Casimir bounds for Ni₁₀ as a pair of 5-rings joined by one bond

All 10 sites are Ni²⁺ (s = 1). H = Σ J Sᵢ·Sⱼ over 11 bonds (model values, cm⁻¹):
J = 10 on 1–2, 1–5, 2–3, 3–4, 4–5, 6–7, 6–10, 7–8, 8–9, 9–10
J = −8 on 1–6
Bound E₀, the lowest of its 59,049 energies, by splitting H into solvable pieces.

Bounds are rounded outwards (lower ones down, upper ones up). Gaps, the slack and its shares come from the printed numbers.

If H is a sum of pieces, E₀ is at least the sum of their lowest eigenvalues. S(A) sums the spins on the sites A, so S(A)² = Σ s(s+1) + 2Σ Sᵢ·Sⱼ. Two such spins of sizes a and b, coupled to c (written a ⊗ b → c), have S(A)·S(B) = [c(c+1) − a(a+1) − b(b+1)]/2. Images are under the 8 symmetries generated by (7 10)(8 9), (2 5)(3 4) and (1 6)(2 7)(3 8)(4 9)(5 10).

Minimizing each bond, E₀ ≥ −10×10×1×(1 + 1) − 8×1×1 = −208. That would need S₁·S(2,5) = −2×2 = −4, below its minimum −3.

A star is a site with some of its neighbours. A linear program shares the couplings among stars:
  5 S₁·S(2,5) ≥ −5×1×(2 + 1) = −15; likewise S₆·S(7,10)
  5 S₂·S(1,3) ≥ −5×1×(2 + 1) = −15; likewise S₅·S(1,4), S₇·S(6,8) and S₁₀·S(6,9)
  5 S₃·S(2,4) ≥ −5×1×(2 + 1) = −15; likewise S₄·S(3,5), S₈·S(7,9) and S₉·S(8,10)
  −8 S₁·S₆ ≥ −8×1×1 = −8
Pairs in several pieces get their full J: 2×5 = 10 on 1–2, 2–3, 3–4 (and pairs equivalent by symmetry). So E₀ ≥ −2×15 − 4×15 − 4×15 − 8 = −158.

S(A)², S(B)² and S(A)·S(B) commute, so mixed pieces are solvable too, bonded or not:
  4.45 S₁·S(2,5) + 1.1 S(2,5)² is least at 1 ⊗ 2 → 1: 4.45×(−3) + 1.1×6 = −6.75 [2 images]
  −1.05 S₁·S(3,4) + 0.5 S(3,4)² is least at 1 ⊗ 1 → 2: −1.05×1 + 0.5×2 = −0.05 [2 images]
  4.4 S₂·S(1,3) + 1.1 S(1,3)² is least at 1 ⊗ 2 → 1: 4.4×(−3) + 1.1×6 = −6.6 [4 images]
  −1.1 S₂·S(4,5) + 0.55 S(4,5)² is least at 1 ⊗ 1 → 2: −1.1×1 + 0.55×2 = 0 [4 images]
  −1.15 S₃·S(1,5) + 0.575 S(1,5)² is least at 1 ⊗ 1 → 2: −1.15×1 + 0.575×2 = 0 [4 images]
  4.5 S₃·S(2,4) + 1.125 S(2,4)² is least at 1 ⊗ 2 → 1: 4.5×(−3) + 1.125×6 = −6.75 [4 images]
  −8 S₁·S₆ ≥ −8×1×1 = −8
Pairs in several pieces get their full J: 4.45 + 4.4 + 1.15 = 10 on 1–2; 2.2 − 1.05 − 1.15 = 0 on 1–3; 4.5 + 4.4 + 1.1 = 10 on 2–3; 2.25 − 1.1 − 1.15 = 0 on 2–4; 2.2 − 2×1.1 = 0 on 2–5; 2×4.5 + 1 = 10 on 3–4 (and pairs equivalent by symmetry). Subtract the squares' s(s+1) terms, 33.2×2 = 66.4. So E₀ ≥ −2×6.75 − 2×0.05 − 4×6.6 − 4×6.75 − 8 − 66.4 = −141.4.

Any state's mean energy bounds E₀ from above. A collinear state with 2, 4, 7, 9 down frustrates 1–5, 6–10 and gives −8×10 − 8 + 2×10 = −68. In a coupled state Sᵢ acts as gᵢS(A) (projection theorem), with g = 1 at first. Joining A to B adds the energy K times the product S(A)·S(B), where K = Σ J gᵢgⱼ over the bonds between them:
  Align S(2,4) to 2: g = 1/2.
  Align S(7,9) to 2: g = 1/2.
  S(2,4) with S₃, 2 ⊗ 1 → 1: product (2 − 6 − 2)/2 = −3, K = 2×10×(1/2) = 10, energy −30; g scales by (6 − 3)/2 = 3/2 and −1/2.
  S₆ with S₁₀, 1 ⊗ 1 → 1: product (2 − 2 − 2)/2 = −1, K = 10, energy −10; g scales by 1/2 and 1/2.
  S₁ with S(2,3,4), 1 ⊗ 1 → 1: product (2 − 2 − 2)/2 = −1, K = 10×(3/4) = 7.5, energy −7.5; g scales by 1/2 and 1/2.
  S(1,2,3,4) with S₅, 1 ⊗ 1 → 0: product (0 − 2 − 2)/2 = −2, K = 10×(1/2) + 10×(3/8) = 8.75, energy −17.5.
  S(7,9) with S₈, 2 ⊗ 1 → 1: product (2 − 6 − 2)/2 = −3, K = 2×10×(1/2) = 10, energy −30; g scales by (6 − 3)/2 = 3/2 and −1/2.
  S(6,10) with S(7,8,9), 1 ⊗ 1 → 0: product (0 − 2 − 2)/2 = −2, K = 2×10×(1/2)×(3/4) = 7.5, energy −15.
So E₀ ≤ −2×30 − 10 − 7.5 − 17.5 − 15 = −110, with S = 0.

method | certified E₀ | relative gap to −133.51
11 bonds | ≥ −208.00 | 56%
+ 16 stars | ≥ −158.00 | 18%
21 pieces as above | ≥ −141.40 | 5.9%
best mixed pieces found (0.3 s) | ≥ −141.34 | 5.9%
SDP, ⟨O†O⟩ ≥ 0 for O linear in the spins (12 moments, <0.1 s) | ≥ −177.81 | 33%
SDP, O quadratic (197 moments, 0.2 s) | ≥ −134.63 | 0.84%
collinear | ≤ −68.00 | 49%
coupled | ≤ −110.00 | 18%
matrix-product state (19 multiplets kept, S = 0, 0.4 s) | ≤ −133.51 | 0

Uncertified ⟨Sᵢ·Sⱼ⟩, averaged over images, in the matrix-product state (coupled state in brackets): −1.254 (−0.875) on 1–2, 0.620 (0.000) on 1–6, −1.305 (−1.125) on 2–3, −1.308 (−1.500) on 3–4. The last split's slack, −133.51 + 141.4 = 7.89, divides among its pieces by how far their means in that state (from unrounded correlations) exceed their minima:
piece | mean | minimum | share with images
−8 S₁·S₆ | −4.96 | −8 | 39%
4.4 S₂·S(1,3) + 1.1 S(1,3)² | −6.20 | −6.6 | 20%
4.45 S₁·S(2,5) + 1.1 S(2,5)² | −6.11 | −6.75 | 16%
4.5 S₃·S(2,4) + 1.125 S(2,4)² | −6.55 | −6.75 | 10%
−1.15 S₃·S(1,5) + 0.575 S(1,5)² | 0.15 | 0 | 8%
−1.1 S₂·S(4,5) + 0.55 S(4,5)² | 0.092 | 0 | 5%
−1.05 S₁·S(3,4) + 0.5 S(3,4)² | 0.06 | −0.05 | 3%
Rounding makes the shares total 101%.